A particle in a convex heptagon

The vertices are A(5, 0), B(6, 0), C(8, 2), D(6, 4), E(4, 5), F(0, 3) and G(0, 1). Bound the lowest eigenvalue λ of the continuum −∇² with hard walls.

Bounds are rounded outwards (lower ones down, upper ones up), and mean energies are rounded up. Gaps and errors come from the printed bounds.

Each side has a linear function d that vanishes on it, and a point's distance from it is d/|∇d|.

side | function | length | value at (4, 5/2) | length/distance
AB | d₁ = y | 1 | 5/2 | 2/5
BC | d₂ = y + 6 − x | 2√2 | 9/2 | 8/9
CD | d₃ = 10 − x − y | 2√2 | 7/2 | 8/7
DE | d₄ = 14 − x − 2y | √5 | 5 | 1
EF | d₅ = x + 6 − 2y | 2√5 | 5 | 2
FG | d₆ = x | 2 | 4 | 1/2
GA | d₇ = x + 5y − 5 | √26 | 23/2 | 52/23

The area is S = 26.5, the perimeter P = 20.464, and the last column adds up to Q = 8.1926. As 7d₄ + 3d₅ + 4d₇ = 96, the inradius is R ≤ 96/(7√5 + 3√5 + 4√26) ≤ 2.246. With j = 2.4048255… the first zero of J₀, the classical inequalities for convex regions give:

name | inequality | bound
Hersch | λ ≥ (π/2R)² | 0.4891
Makai | λ ≥ (πP/4S)² | 0.3678
Faber–Krahn | λ ≥ πj²/S | 0.6856
Pólya–Szegő | λ ≤ j²Q/2S | 0.8940
Pólya | λ ≤ (πP/2S)² | 1.472

Next, |∇ψ|² = (11/56)(∂xψ + 2∂yψ)² + (1/24)(3∂xψ − 2∂yψ)² + (1/21)(3∂xψ − ∂yψ)². The longest chords in these directions are (24/11)×(1, 2) (between E and (20/11, 7/11)), (12/7)×(3, −2) (between B and (6/7, 24/7)) and (9/4)×(3, −1) (between F and (27/4, 3/4)). On a chord t×v, the squared derivative along v costs at least π²/t², so λ ≥ π²(1331/32256 + 49/3456 + 16/1701) ≥ 0.6400.

Barta's bound is the infimum of −∇²φ/φ for a positive φ. With φ = d₁^0.1 d₂^0.4 d₃^0.6 d₄^0.4 d₅^0.7 d₆^0.6 d₇^0.9 that ratio is

0.09/d₁² + 0.48/d₂² + 0.48/d₃² + 1.2/d₄² + 1.05/d₅² + 0.24/d₆² + 2.34/d₇² − 0.08/(d₁d₂) + 0.12/(d₁d₃) + 0.16/(d₁d₄) + 0.28/(d₁d₅) − 0.9/(d₁d₇) + 0.32/(d₂d₄) + 1.68/(d₂d₅) + 0.48/(d₂d₆) − 2.88/(d₂d₇) − 1.44/(d₃d₄) − 0.84/(d₃d₅) + 0.72/(d₃d₆) + 6.48/(d₃d₇) − 1.68/(d₄d₅) + 0.48/(d₄d₆) + 7.92/(d₄d₇) − 0.84/(d₅d₆) + 11.34/(d₅d₇) − 1.08/(d₆d₇).

Exact Bernstein coefficients on 18 triangles show it to be at least 0.573. At (4, 2.8), where d = (2.8, 4.8, 3.2, 4.4, 4.4, 4, 13), it is 0.5750. This bound is below Faber–Krahn's.

Crouzeix–Raviart elements prove λ₂ ≥ 1.55, so Temple's bound is mean − variance/(1.55 − mean). The trial states are d₁d₂d₃d₄d₅d₆d₇ times a polynomial. The mean energy and variance below belong to the polynomial that is best for Temple, and Rayleigh's upper bound has its own.

degree | terms | mean | variance | Temple | Rayleigh | gap/Rayleigh | time
0 | 1 | 0.9134 | 0.4978 | 0.1314 | 0.9134 | 86% | 9 ms
1 | 3 | 0.9619 | 0.4704 | 0.1620 | 0.8872 | 82% | 10 ms
2 | 6 | 0.9684 | 0.3811 | 0.3131 | 0.8435 | 63% | 10 ms
4 | 15 | 1.0345 | 0.2605 | 0.5291 | 0.8213 | 36% | 20 ms
6 | 28 | 1.0747 | 0.20284 | 0.6479 | 0.8142 | 20% | 40 ms
8 | 45 | 1.0855 | 0.17405 | 0.7107 | 0.8116 | 12% | 60 ms

Lehmann–Goerisch with 851 quintic finite-element functions gives 0.8089914 ≤ λ ≤ 0.8089924. Measured from the latter, Temple's error at degree 8 is about 38 times Rayleigh's. At A, with 168.7°, ψ grows as r^1.07, but these polynomials as r².